Testing eleven moments of four fermion modes

The c are fermion operators, and n = c†c. Does any state have these means?
  (a) ⟨n₂⟩ = 0.82, ⟨n₃⟩ = 0.42, ⟨n₄⟩ = 0.42, ⟨n₁n₄⟩ = 0.08, ⟨n₂n₃⟩ = 0.32, ⟨n₃n₄⟩ = 0.02, ⟨c†₂c₄⟩ = −0.2, ⟨n₃c†₂c₄⟩ = −0.08, ⟨n₄c†₁c₃⟩ = −0.04, ⟨c†₁c†₂c₄c₃⟩ = 0.06, ⟨c†₁c†₃c₄c₂⟩ = 0.16
  (b) ⟨n₂⟩ = 0.52, ⟨n₃⟩ = 0.58, ⟨n₄⟩ = 0.48, ⟨n₁n₄⟩ = 0.08, ⟨n₂n₃⟩ = 0.18, ⟨n₃n₄⟩ = 0.08, ⟨c†₂c₄⟩ = −0.08, ⟨n₃c†₂c₄⟩ = −0.12, ⟨n₄c†₁c₃⟩ = 0.28, ⟨c†₁c†₂c₄c₃⟩ = 0.04, ⟨c†₁c†₃c₄c₂⟩ = 0.32
  (c) ⟨n₂⟩ = 0.3, ⟨n₃⟩ = 0.3, ⟨n₄⟩ = 0.7, ⟨n₁n₄⟩ = 0.45, ⟨n₂n₃⟩ = 0.05, ⟨n₃n₄⟩ = 0.2, ⟨c†₂c₄⟩ = 0.4, ⟨n₃c†₂c₄⟩ = 0.1, ⟨n₄c†₁c₃⟩ = −0.3, ⟨c†₁c†₂c₄c₃⟩ = −0.2, ⟨c†₁c†₃c₄c₂⟩ = −0.15
  (d) ⟨n₂⟩ = 0.42, ⟨n₃⟩ = 0.48, ⟨n₄⟩ = 0.68, ⟨n₁n₄⟩ = 0.36, ⟨n₂n₃⟩ = 0.26, ⟨n₃n₄⟩ = 0.06, ⟨c†₂c₄⟩ = −0.16, ⟨n₃c†₂c₄⟩ = −0.06, ⟨n₄c†₁c₃⟩ = 0.24, ⟨c†₁c†₂c₄c₃⟩ = 0, ⟨c†₁c†₃c₄c₂⟩ = 0.26

(a) For A = x₁·c†₁c₄ + x₂·c†₂c₃ + x₃·c†₃c₂ + x₄·c†₃c₄ with real x, every state has ⟨A†A⟩ = xᵀMx ≥ 0 (the G condition). Here Mᵢⱼ is the real part of ⟨Oᵢ†Oⱼ⟩, for the operators O in A. The given means are real, so the adjoint of each operator has the same mean:
  M₁₁ = ⟨n₄⟩ − ⟨n₁n₄⟩; M₁₂ = −⟨c†₁c†₃c₄c₂⟩; M₁₃ = −⟨c†₁c†₂c₄c₃⟩; M₁₄ = −⟨n₄c†₁c₃⟩
  M₂₂ = ⟨n₃⟩ − ⟨n₂n₃⟩; M₂₃ = 0; M₂₄ = 0
  M₃₃ = ⟨n₂⟩ − ⟨n₂n₃⟩; M₃₄ = ⟨c†₂c₄⟩ − ⟨n₃c†₂c₄⟩
  M₄₄ = ⟨n₄⟩ − ⟨n₃n₄⟩
With the given numbers, M = [[0.34, −0.16, −0.06, 0.04], [−0.16, 0.1, 0, 0], [−0.06, 0, 0.5, −0.12], [0.04, 0, −0.12, 0.4]]. No principal 2 × 2 minor is negative. Completing squares,
  50xᵀMx = (1/5)(−8x₁ + 5x₂)² + (1/5)(x₁ − 3x₃ + 10x₄)² + (4/25)(5x₁ − 3x₃)² + (544/25)x₃².

No square has a negative coefficient, which proves nothing by itself. But the means are those of 3|1100⟩ + 2|1010⟩ − 2|1001⟩ + 4|0110⟩ + 4|0101⟩ + |0011⟩ (created in the order of the modes), of squared norm 50.

(b) With the given numbers, M = [[0.4, −0.32, −0.04, −0.28], [−0.32, 0.4, 0, 0], [−0.04, 0, 0.34, 0.04], [−0.28, 0, 0.04, 0.4]]. Completing squares,
  50xᵀMx = (4/5)(−4x₁ + 5x₂)² + (1/5)(−7x₁ + x₃ + 10x₄)² + (3/140)(−x₁ + 28x₃)² − (367/140)x₁².

The squared forms are independent, so a negative coefficient makes xᵀMx negative for some x, and no state has these means. For example, A = 2c†₁c₄ + 2c†₂c₃ + c†₃c₄ demands 4⟨n₃⟩ + 5⟨n₄⟩ − 4⟨n₁n₄⟩ − 4⟨n₂n₃⟩ − ⟨n₃n₄⟩ − 4⟨n₄c†₁c₃⟩ − 8⟨c†₁c†₃c₄c₂⟩ ≥ 0, but 4·0.58 + 5·0.48 − 4·0.08 − 4·0.18 − 0.08 − 4·0.28 − 8·0.32 = −0.08.

(c) With the given numbers, M = [[0.25, 0.15, 0.2, 0.3], [0.15, 0.25, 0, 0], [0.2, 0, 0.25, 0.3], [0.3, 0, 0.3, 0.5]]. Completing squares,
  20xᵀMx = (1/5)(3x₁ + 5x₂)² + (1/5)(4x₁ + 5x₃ + 6x₄)² + (2/35)(3x₁ + 7x₄)² − (18/35)x₁².

No state has these means: A = 2c†₁c₄ − c†₂c₃ − c†₃c₄ demands ⟨n₃⟩ + 5⟨n₄⟩ − 4⟨n₁n₄⟩ − ⟨n₂n₃⟩ − ⟨n₃n₄⟩ + 4⟨n₄c†₁c₃⟩ + 4⟨c†₁c†₃c₄c₂⟩ ≥ 0, but 0.3 + 5·0.7 − 4·0.45 − 0.05 − 0.2 + 4·(−0.3) + 4·(−0.15) = −0.05.

(d) With the given numbers, M = [[0.32, −0.26, 0, −0.24], [−0.26, 0.22, 0, 0], [0, 0, 0.16, −0.1], [−0.24, 0, −0.1, 0.62]]. Completing squares,
  50xᵀMx = (1/8)(8x₃ − 5x₄)² + (1/11)(−13x₁ + 11x₂)² + (1/77)(7x₁ − 132x₄)² − (11111/56)x₄².

No state has these means: A = 2c†₁c₄ + 2c†₂c₃ + c†₃c₄ demands 4⟨n₃⟩ + 5⟨n₄⟩ − 4⟨n₁n₄⟩ − 4⟨n₂n₃⟩ − ⟨n₃n₄⟩ − 4⟨n₄c†₁c₃⟩ − 8⟨c†₁c†₃c₄c₂⟩ ≥ 0, but 4·0.48 + 5·0.68 − 4·0.36 − 4·0.26 − 0.06 − 4·0.24 − 8·0.26 = −0.26.